The critical coupling of a finite-range well in four dimensions

(a) A particle in four dimensions has H = p² − λv, with ħ = 1, v = 1 + 2r⁴ for r < 1 and v = 0 beyond. Enclose the coupling λ₁ above which it has a negative level.
(b) Enclose the coupling λ₁ above which it has a negative level with angular momentum ℓ = 1. The rest is as in (a).

Bounds are rounded outwards (lower ones down, upper ones up), and β is rounded up. Gaps and percentages come from the rounded numbers as printed.

(a) The lowest state f is radial. Here ∇²f = f″ + 3f′/r, with weight r³. At zero energy f ∝ 1/r² outside, so f′(1) = −2f(1). Let G invert f ↦ −∇²f; here Grⁿ = ((n + 4)/2 − rⁿ⁺²)/((n + 2)(n + 4)). Then 1/λ₁ is the top eigenvalue of the positive Birman–Schwinger operator K = Gv. The trace of K is (Gv)(0) = 1/4 + 1/6 = 5/12, so λ₁ ≥ 12/5 = 2.4.

For f > 0 and g = Kf, −∇²g = vf, so Barta's inequality and the Rayleigh quotient of g give inf f/g ≤ λ₁ ≤ ∫vfg/∫vg². Integrals use ∫rⁿ = 1/(n + 4) with the weight.

With f = 1, vf = 1 + 2r⁴ and g = (1/24)h, where h = 10 − 3r² − r⁶.
  (10 − 3r² − r⁶)(f/g − 12/5) = 36r²/5 + 12r⁶/5 ≥ 0
  ∫vfh = 5/2 − 1/2 + 5/2 − 7/10 − 1/7 = 128/35
  ∫vh² = 25 − 10 + 209/8 − 14 + 2 − 20/7 + 13/16 + 1/10 = 15221/560
So λ₁ ≥ 12/5 = 2.4 and λ₁ ≤ 24·(128/35)/(15221/560) = 49152/15221 < 3.2293.

By the trace, K's other eigenvalues are at most 5/12 − 15221/49152 ≤ 0.11 = β. This f has ∫vf² = 1/4 + 1/4 = 1/2, and Temple's inequality for K gives λ₁ ≥ (∫vfg − β∫vf²)/(∫vg² − β∫vfg) = (16/105 − 0.11·(1/2))/(15221/322560 − 0.11·(16/105)) > 3.2005.

So 3.2005 ≤ λ₁ ≤ 3.2293, a gap of 0.89% of λ₁ itself. Numerically (uncertified) λ₁ ≈ 3.22171. On the same scale the lower bounds 2.4000, 2.4000 and 3.2005 miss it by 26%, 26% and 0.66%, and the upper by 0.24%.

(b) Writing ψ = rYf(r), with Y a spherical harmonic, makes f a radial function in 6 dimensions, with ∇²f = f″ + 5f′/r and weight r⁵. At zero energy f ∝ 1/r⁴ outside, so f′(1) = −4f(1). Let G invert f ↦ −∇²f; here Grⁿ = ((n + 6)/4 − rⁿ⁺²)/((n + 2)(n + 6)). The trace of K is (Gv)(0) = 1/8 + 1/12 = 5/24, so λ₁ ≥ 24/5 = 4.8.

Integrals use ∫rⁿ = 1/(n + 6) with the weight.

With f = 1, vf = 1 + 2r⁴ and g = (1/120)h, where h = 25 − 10r² − 4r⁶.
  (25 − 10r² − 4r⁶)(f/g − 24/5) = 48r² + 96r⁶/5 ≥ 0
  ∫vfh = 25/6 − 5/4 + 5 − 2 − 1/2 = 65/12
  ∫vh² = 625/6 − 125/2 + 135 − 100 + 20 − 25 + 88/9 + 16/11 = 8207/99
So λ₁ ≥ 24/5 = 4.8 and λ₁ ≤ 120·(65/12)/(8207/99) = 64350/8207 < 7.841.

By the trace, K's other eigenvalues are at most 5/24 − 8207/64350 ≤ 0.081 = β. This f has ∫vf² = 1/6 + 1/5 = 11/30, and Temple's inequality for K gives λ₁ ≥ (∫vfg − β∫vf²)/(∫vg² − β∫vfg) = (13/288 − 0.081·(11/30))/(8207/1425600 − 0.081·(13/288)) > 7.349.

So 7.349 ≤ λ₁ ≤ 7.841, a gap of 6.3% of λ₁ itself. Numerically (uncertified) λ₁ ≈ 7.7755. On the same scale the lower bounds 4.800, 4.800 and 7.349 miss it by 38%, 38% and 5.5%, and the upper by 0.84%.